Anisotropic Rabi model with a Kerr term: bounds on ⟨σz⟩

A doublet (σz = ±1, σ₊ = σ₋† = |↑⟩⟨↓|) couples to an untruncated oscillator a. In units of a's quantum,
H = a†a + 0.5σz + 0.1a†²a² + 0.2(aσ₊ + a†σ₋) + (a†σ₊ + aσ₋).
Enclose ⟨σz⟩ in the lowest of the states that H connects to |0,↓⟩ (no quanta).

Bounds are rounded outwards (lower ones down, upper ones up), and pivots are rounded down. Widths come from the printed numbers.

aσ₊ annihilates |0,↓⟩, and a†σ₊ and a†σ₋ alternately generate |0,↓⟩, |1,↑⟩, |2,↓⟩, |3,↑⟩, |4,↓⟩, …. In this chain d(n) = ⟨n|H|n⟩ and β(n) = ⟨n−1|H|n⟩², counting sites from 0.
|2j,↓⟩: d(2j) = 2j − 0.5 + 0.1(2j)(2j−1) = 0.4j² + 1.8j − 0.5, β(2j) = 0.04(2j).
|2j+1,↑⟩: d(2j+1) = (2j+1) + 0.5 + 0.1(2j+1)(2j) = 0.4j² + 2.2j + 1.5, β(2j+1) = 2j+1.
Thus d = −0.5, 1.5, 1.7, 4.1, 4.7, 7.5, 8.5, 11.7, … and β = 0, 1, 0.08, 3, 0.16, 5, 0.24, 7, ….

The lowest state is a trial state for H + εσz, whose lowest level therefore obeys E(ε) ≤ E(0) + ε⟨σz⟩. So E(0) is needed from above, and E(±ε) from below. The state ψ = (50, −21, 3, −1) has Σψ² = 2951 and Σdψ² = −1250 + 661.5 + 15.3 + 4.1 = −569.1, and the links subtract 2(1050√1 + 63√0.08 + 3√3) ≥ 2146.03, so ⟨H⟩ ≤ (−569.1 − 2146.03)/2951 ≤ −0.92. Its own value of σz, (−2500 + 441 − 9 + 1)/2951 ≈ −0.700, is no bound.

For ε = 0.05, d(2j) = 0.4j² + 1.8j − 0.55 and d(2j+1) = 0.4j² + 2.2j + 1.55. For any weight q > 0, a link can lower the energy by at most qψ(n)² + (β/q)ψ(n−1)², by a completed square. So H ≥ diag R, with R(n) = d(n) − q(n) − β(n+1)/q(n+1) and q(0) = 0. The weights q(2j) = 0.8(2j) and q(2j+1) = 1.6(2j+1) give
R(2j) = 0.4j² + 1.8j − 0.55 − 0.8(2j) − 0.625 = 0.4j² + 0.2j − 1.175,
R(2j+1) = 0.4j² + 2.2j + 1.55 − 1.6(2j+1) − 0.05 = 0.4j² − j − 0.1.
Beyond site 3, R(n) ≥ R(5) = −0.5 ≥ x = −0.9557, so there the pivots of H − x, eliminated inwards by p(n) = d(n) − x − β(n+1)/p(n+1), are at least q(n). From q(4) = 3.2, rounding down:
p(3): 5.1057 − 0.16/3.2 → 5.0557
p(2): 2.6057 − 3/5.0557 → 2.0123
p(1): 2.5057 − 0.08/2.0123 → 2.4659
p(0): 0.4057 − 1/2.4659 → 0.0001
All are positive, so E(0.05) ≥ −0.9557.

For ε = −0.05, d(2j) = 0.4j² + 1.8j − 0.45 and d(2j+1) = 0.4j² + 2.2j + 1.45. The same q gives R(2j) = 0.4j² + 0.2j − 1.075 and R(2j+1) = 0.4j² − j − 0.2. Beyond site 3, R(n) ≥ R(5) = −0.6 ≥ x = −0.8857, and from q(4) = 3.2:
p(3): 4.9357 − 0.16/3.2 → 4.8857
p(2): 2.6357 − 3/4.8857 → 2.0216
p(1): 2.3357 − 0.08/2.0216 → 2.2961
p(0): 0.4357 − 1/2.2961 → 0.0001
So E(−0.05) ≥ −0.8857.

Hence ⟨σz⟩ ≥ (−0.9557 + 0.92)/0.05 = −0.714 and ⟨σz⟩ ≤ (−0.92 + 0.8857)/0.05 = −0.686. With more digits in the energies:
last site kept | ε | lower | upper | width/range of σz
1 | ±0.1 | −0.79 | −0.60 | 0.095
1 | ±0.01 | −1.45 | 0.05 | 0.75
1 | ±0.001 | −8.2 | 6.8 | 7.5
3 | ±0.1 | −0.718 | −0.681 | 0.019
3 | ±0.01 | −0.7039 | −0.6966 | 0.0037
3 | ±0.001 | −0.719 | −0.682 | 0.019
6 | ±0.1 | −0.718 | −0.681 | 0.019
6 | ±0.01 | −0.7021 | −0.6984 | 0.0019
6 | ±0.001 | −0.70046 | −0.70009 | 1.9e-4

The curvature −E″(0) ≈ 0.36 adds about 0.36|ε| to the width at small ε, while errors in the energies are divided by |ε|. From the row with last site 6 and ε = ±0.001, −0.70046 ≤ ⟨σz⟩ ≤ −0.70009.